Exactly solvable pieces for the mixed-spin (1/2, 2) Heisenberg model on the Union Jack lattice, J = (1, 1)

Spins 1/2 (A sites) and 2 (B sites) sit on the infinite Union Jack lattice (the dual of the tiling 4.8²). Its 2D cell has two sites (A, B), and A(1,0) is A shifted by (1,0) cells. Each cell's six bonds form two symmetry classes:
class 1, J₁ = 1: A–A(1,0), A–A(0,1) (making a connected net)
class 2, J₂ = 1: A–B, A–B(1,0), A–B(0,−1), A–B(1,−1) (making a connected net)
H = Σ J Sᵢ·Sⱼ counts each bond once, with ħ = 1. Bound the ground-state energy per site, e.

Decimal bounds are rounded outwards (lower ones down, upper ones up). Gaps and percentages come from the printed numbers.

Let cₖ be the mean of ⟨S·S⟩ over class k. The classes have 1 and 2 bonds per site, so e = c₁ + 2c₂. An operator inequality on a small piece, averaged over its symmetry copies, constrains c₁ and c₂ in any state. Minimizing e under such constraints gives a lower bound. A piece's sites are numbered as listed, and a sum of spins shares its letter with its quantum number.

Single bonds allow −3/4 ≤ c₁ ≤ 1/4 for spins 1/2 and 1/2 and −3/2 ≤ c₂ ≤ 1 for spins 1/2 and 2, so e ≥ −15/4, with the optimum c = (−3/4, −3/2).

Stars.
(a) On the four-arm star {A, B, B(1,0), B(0,−1), B(1,−1)}, K = S₂+S₃+S₄+S₅ and T = S₁+K give S₁·K = (1/2)T(T+1) − (1/2)K(K+1) − 3/8, with minimum −9/2 at (K, T) = (8, 15/2) (next −4 at (7, 13/2), then −7/2 at (6, 11/2)). Its four bonds of class 2 give 4c₂ ≥ −9/2, which the last optimum's −6 violates.
(b) On the eight-arm star {A, A(1,0), A(−1,0), A(0,1), A(0,−1), B, B(1,0), B(0,−1), B(1,−1)}, K = S₂+…+S₉ and T = S₁+K give S₁·K = (1/2)T(T+1) − (1/2)K(K+1) − 3/8, with minimum −11/2 at (K, T) = (10, 19/2) (next −5 at (9, 17/2), then −9/2 at (8, 15/2)). Its bonds 1–2, 1–3, 1–4, 1–5 (class 1) and 1–6, 1–7, 1–8, 1–9 (class 2) give 4c₁ + 4c₂ ≥ −11/2, which the last optimum's −9 violates.
By (a) and (b), e = (1/4)(4c₂) + (1/4)(4c₁ + 4c₂) ≥ −9/8 − 11/8 = −5/2, now at c = (−1/4, −9/8).

Simplices.
(c) On the triangle {A, A(0,1), B}, T = S₁+S₂+S₃ gives S₁·S₂ + S₁·S₃ + S₂·S₃ = (1/2)T(T+1) − 15/4, with minimum −11/4 at T = 1 (next −3/4 at 2, then 9/4 at 3). Its bonds 1–2 (class 1) and 1–3, 2–3 (class 2) give c₁ + 2c₂ ≥ −11/4, which the last optimum's −5/2 satisfies.
They gain nothing, as c = (−1/4, −9/8) still satisfies the one inequality kept for these pieces.

Complete multipartite pieces.
(d) On the square {A, A(1,0), B(1,0), B(1,−1)} (opposite corners first), K = S₁+S₂, L = S₃+S₄ and T = K+L give K·L = (1/2)T(T+1) − (1/2)L(L+1) − (1/2)K(K+1), with minimum −5 at (K, L, T) = (1, 4, 3) (next −4 at (1, 3, 2)). Its four bonds of class 2 give 4c₂ ≥ −5, which the last optimum's −9/2 satisfies.
They gain nothing, as c = (−1/4, −9/8) still satisfies all 4 inequalities kept for these pieces. The others aren't listed here.

Pieces with weighted inner bonds.
(e) On the four-triangle windmill {A, A(1,0), B(1,−1), A(−1,0), B, A(0,1), B(1,0), A(0,−1), B(0,−1)}, K = S₂+S₃, L = S₄+S₅, M = S₆+S₇, N = S₈+S₉, P = K+L+M+N and T = S₁+P give 5S₁·P + S₈·S₉ + S₆·S₇ + S₄·S₅ + S₂·S₃ = (5/2)T(T+1) − (5/2)P(P+1) + (1/2)N(N+1) + (1/2)M(M+1) + (1/2)L(L+1) + (1/2)K(K+1) − 123/8, with minimum −47/2 at (K, L, M, N, P, T) = (3/2, 3/2, 3/2, 3/2, 6, 11/2), (3/2, 3/2, 3/2, 5/2, 7, 13/2), (3/2, 3/2, 5/2, 5/2, 8, 15/2), (3/2, 5/2, 5/2, 5/2, 9, 17/2) and (5/2, 5/2, 5/2, 5/2, 10, 19/2) (next −21), up to swapping like groups of sites. Its four class-1 and eight class-2 bonds, counted with their weights, give 20c₁ + 24c₂ ≥ −47/2, which the last optimum's −32 violates.
By (a) and (e), e = (1/5)(4c₂) + (1/20)(20c₁ + 24c₂) ≥ −9/10 − 47/40 = −83/40, now at c = (7/40, −9/8).

Trial states give upper bounds.
Put B down and A up in every cell. Then 0 of 2 and 4 of 4 bonds are antiparallel, so c = (1/4, −1) and e ≤ −7/4 = −1.75.
On each antiparallel bond, with i up and j down, now apply exp(−2iθ SˣᵢSʸⱼ), and write s = sin θ, u = cos θ. These gates commute, and a partner of spin S shortens a site's mean spin by u^(2S). Summing 2S over a site's partners gives m = 16 (A) and 4 (B). With g = uᵐ⁻¹, a gated bond's ⟨S·S⟩ is multiplied by gᵢgⱼ + s(gᵢ + gⱼ), and any other's by u^(2S) for each partner that its ends don't share:
  c₁ = (1/4)u¹⁶
  c₂ = −u¹⁸ − su³ − su¹⁵
At s = 0.12, c ≈ (0.22261, −1.10267) and e ≤ −1.9827.

Each row keeps the pieces above it, except in the last column. Gaps run from the exact fractions above to the −1.9827 of the gated state, relative to its magnitude.
pieces added | inequalities kept for these pieces (the strongest for each left side) | e ≥ | gap | e ≥ from these and single bonds
single bonds | 4 | −3.7500 | 89% | −3.7500
stars | 7 | −2.5000 | 26% | −2.5000
simplices | 1 | −2.5000 | 26% | −2.7500
complete multipartite pieces | 4 | −2.5000 | 26% | −2.8750
pieces with weighted inner bonds | 31 | −2.0750 | 4.7% | −2.1058
The last column also rests on:
  4c₁ + 2c₂ ≥ −4, from equal weights on the complete bipartite graph of 2 + 3 sites {A, A(1,1), A(1,0), A(0,1), B(1,0)}
  9c₁ + 29c₂ ≥ −127/4, from weights 9 (1–2, 1–3, 1–4, 1–5) and 1 (3–4, 3–5) on the 5-site piece {A, B, A(1,0), B(1,0), B(1,−1)}
  for simplices, e = (c₁ + 2c₂) ≥ −11/4
  for complete multipartite pieces, e = (3/8)(4c₂) + (1/4)(4c₁ + 2c₂) ≥ −15/8 − 1 = −23/8
  for pieces with weighted inner bonds, e = (4/91)(9c₁ + 29c₂) + (11/364)(20c₁ + 24c₂) ≥ −127/91 − 517/728 = −219/104
Of the inequalities kept in all rows together, 36 aren't printed above, as no bound in the table needs them.

So −2.0750 ≤ e ≤ −1.9827. The gated state leaves slack 0.0893 in (a) and 1.4881 in (e). Multiplied by 1/5 and 1/20, that is 19% and 81% of the gap of 0.0923. With e ≤ −1.9827, single bonds and the lettered inequalities force c₁ ≥ 0.036; −1.125 ≤ c₂ ≤ −1.009. Separable pairs have c₂ ≥ −1, so there are entangled bonds in class 2.

Varying J₂ alone also uses:
  4c₁ ≥ −3/2, from equal weights on the four-arm star {A, A(1,0), A(−1,0), A(0,1), A(0,−1)}
  5c₁ + 4c₂ ≥ −15/4, from weights 5 (3–4) and 1 (1–3, 1–4, 2–3, 2–4) on the braced square {B(1,0), B(1,−1), A, A(1,0)}
  12c₁ + 4c₂ ≥ −6, from weights 3 (2–4, 2–5, 3–4, 3–5) and 1 (1–2, 1–3, 1–4, 1–5) on the square pyramid {B, A, A(−1,1), A(−1,0), A(0,1)}
The bound is then a broken line:
J₂ | optimal c | e ≥
0 to 1/6 | (−3/8, −3/8) | −3/8 − (3/4)J₂
1/6 to 2/5 | (−9/28, −15/28) | −9/28 − (15/14)J₂
2/5 to 3/5 | (1/10, −17/16) | 1/10 − (17/8)J₂
3/5 to 2 | (7/40, −9/8) | 7/40 − (9/4)J₂